Building the Kantorovich potential of six electrons on 13 sites of a square lattice

A finite lattice model has six electrons, at most one per site. The sites are A (0,0), B (1,0), C (2,0), D (0,1), E (1,1), F (2,1), G (3,1), H (0,2), J (1,2), K (2,2), L (0,3), M (1,3), P (2,3):

  A B C
  D E F G
  H J K
  L M P

The gate-screened pair energy 100(1/r − 1/√(r² + 4)) is rounded to w = 55, 30, 15, 11, 6, 6, 5, 3 at squared distances r² = 1, 2, 4, 5, 8, 9, 10, 13. The mean occupations are ρ = A 0.95, B 0.55, C 0.2, D 0.65, E 0.4, F 0.2, G 0.15, H 0.6, J 0.4, K 0.2, L 0.95, M 0.55, P 0.2. A plan is a mixture of configurations (lists of occupied sites) with these means, and V is the least mean repulsion of any plan. No quantum state with these occupations has less.

The pair energies are
   B  C  D  E  F  G  H  J  K  L  M  P
A 55 15 55 30 11  5 15 11  6  6  5  3
B    55 30 55 30 11 11 15 11  5  6  5
C       11 30 55 30  6 11 15  3  5  6
D          55 15  6 55 30 11 15 11  6
E             55 15 30 55 30 11 15 11
F                55 11 30 55  6 11 15
G                    5 11 30  3  6 11
H                      55 15 55 30 11
J                         55 30 55 30
K                            11 30 55
L                               55 15
M                                  55

Given any potential u on the sites, call a configuration's repulsion minus its sum of u its net energy. If c is the lowest of the 1716 net energies, averaging gives V ≥ c + Σ u_i ρ_i. Start from the Hartree potential Σ_{j≠i} w_ij ρ_j, rounded: u = A 108, B 136, C 97, D 166, E 181, F 122, G 59, H 168, J 179, K 118, L 105, M 135, P 94. The lowest is ACEHKM, with c = 277 − 108 − 97 − 181 − 168 − 118 − 135 = −530, so V ≥ −530 + 799.15 = 269.15.

If every lowest configuration has at most k electrons in a set S, but ρ(S) > k, raising u on S by δ gains δ(ρ(S) − k), until a fuller configuration ties. Each step scans many sets for an S with a large gain. It lists the configurations that are lowest, then one that ties with them soonest and its present net energy.
1. S = ABLM has ρ = 3 but gets 2 from ACEHKM. ABEHKM has 3 there, at 344 − 108 − 136 − 181 − 168 − 118 − 135 = −502, so δ = 28. Now u = (136, 164, 97, 166, 181, 122, 59, 168, 179, 118, 133, 163, 94), c = −586, V ≥ 297.15.
2. S = ADEHJL has ρ = 3.95 but gets 3 from ABEHKM, ACEHKM. ACEHLM has 4 there, at 311 − 136 − 97 − 181 − 168 − 133 − 163 = −567, so δ = 19. Now u = (155, 164, 97, 185, 200, 122, 59, 187, 198, 118, 152, 163, 94), c = −643, V ≥ 315.2.
3. S = ADFGHKL has ρ = 3.7 but gets 3 from ABEHKM, ACEHKM, ACEHLM. AEFHLM has 4 there, at 346 − 155 − 200 − 122 − 187 − 152 − 163 = −633, so δ = 10. Now u = (165, 164, 97, 195, 200, 132, 69, 197, 198, 128, 162, 163, 94), c = −673, V ≥ 322.2.
4. S = ABCDGHJKLMP has ρ = 5.4 but gets at most 5 from ABEHKM, ACEHKM, ACEHLM, AEFHLM. ABDJLP has 6 there, at 311 − 165 − 164 − 195 − 198 − 162 − 94 = −667, so δ = 6. Now u = (171, 170, 103, 201, 200, 132, 75, 203, 204, 134, 168, 169, 100), c = −703, V ≥ 324.6.
5. S = ADHL has ρ = 3.15 but gets at most 3 from ABDJLP, ABEHKM, ACEHKM, ACEHLM. ABDHKL has 4 there, at 356 − 171 − 170 − 201 − 203 − 134 − 168 = −691, so δ = 12. Now u = (183, 170, 103, 213, 200, 132, 75, 215, 204, 134, 180, 169, 100), c = −739, V ≥ 326.4.
6. S = DGLM has ρ = 2.3 but gets 2 from ABDHKL, ABDJLP, ACEHLM. ABDGJL has 3 there, at 288 − 183 − 170 − 213 − 75 − 204 − 180 = −737, so δ = 2. Now u = (183, 170, 103, 215, 200, 132, 77, 215, 204, 134, 182, 171, 100), c = −743, V ≥ 327.
7. S = DEHJ has ρ = 2.05 but gets at most 2 from ABDGJL, ABDHKL, ABDJLP, ABDKLM, ACEHLM. ADFHJL has 3 there, at 400 − 183 − 215 − 132 − 215 − 204 − 182 = −731, so δ = 12. Now u = (183, 170, 103, 227, 212, 132, 77, 227, 216, 134, 182, 171, 100), c = −767, V ≥ 327.6.
8. S = BDEFM has ρ = 2.35 but gets 2 from ABDGJL, ABDHKL, ABDJLP, ACEHLM, ADFHJL. ABDFJL has 3 there, at 344 − 183 − 170 − 227 − 132 − 216 − 182 = −766, so δ = 1. Now u = (183, 171, 103, 228, 213, 133, 77, 227, 216, 134, 182, 172, 100), c = −769, V ≥ 327.95.
9. S = BEFGKLMP has ρ = 3.2 but gets at most 3 from ABDFJL, ABDGJL, ABDHKL, ABDHKM, ABDJLP, ACEHLM, ADFHJL, ADFHLM. AEGHLM has 4 there, at 286 − 183 − 213 − 77 − 227 − 182 − 172 = −768, so δ = 1. Now u = (183, 172, 103, 228, 214, 134, 78, 227, 216, 135, 183, 173, 101), c = −772, V ≥ 328.15.
10. S = DEJKLM has ρ = 3.15 but gets 3 from ABDFJL, ABDGJL, ABDHKL, ABDHKM, ABDJLP, ACEHLM, ADFHLM, AEGHLM. ABDJKL has 4 there, at 346 − 183 − 172 − 228 − 216 − 135 − 183 = −771, so δ = 1. Now u = (183, 172, 103, 229, 215, 134, 78, 227, 217, 136, 184, 174, 101), c = −775, V ≥ 328.3.
11. S = DEHJ has ρ = 2.05 but gets 2 from ABDFJL, ABDGJL, ABDHKL, ABDHKM, ABDJKL, ABDJLM, ABDJLP, ACEHLM, ADEKLM, ADFHLM, ADFJLM, AEGHLM, AEHKLM. ADEHKL has 3 there, at 400 − 183 − 229 − 215 − 227 − 136 − 184 = −774, so δ = 1. Now u = (183, 172, 103, 230, 216, 134, 78, 228, 218, 136, 184, 174, 101), c = −777, V ≥ 328.35.
12. S = BCDEFGHJKLMP has ρ = 5.05 but gets 5 from 15 configurations. BDFHLM has 6 there, at 346 − 172 − 230 − 134 − 228 − 184 − 174 = −776, so δ = 1. Now u = (183, 173, 104, 231, 217, 135, 79, 229, 219, 137, 185, 175, 102), c = −782, V ≥ 328.4.

The lowest configurations can now be mixed into ρ, and such a plan attains the bound:
probability | configuration | repulsion | sum of u
0.2 | ABDJLP | 311 | 1093
0.2 | ACEHLM | 311 | 1093
0.15 | AEGHLM | 286 | 1068
0.1 | ABDFJL | 344 | 1126
0.05 | ABDHKL | 356 | 1138
0.05 | ABDHKM | 346 | 1128
0.05 | ABDJKL | 346 | 1128
0.05 | ABDJLM | 384 | 1166
0.05 | ADEHKL | 400 | 1182
0.05 | ADFHLM | 356 | 1138
0.05 | BDFHLM | 346 | 1128
Hence V = 0.2·311 + 0.2·311 + 0.15·286 + 0.1·344 + 0.05·356 + 0.05·346 + 0.05·346 + 0.05·384 + 0.05·400 + 0.05·356 + 0.05·346 = 328.4, which is 70.94 below the mean field, Σ_{i<j} w_ij ρ_i ρ_j = 399.34. Relative to that 70.94, the gap was 84% initially, 8.7% after step 3, 2.0% after step 6, 0.35% after step 9 and 0.070% after step 11.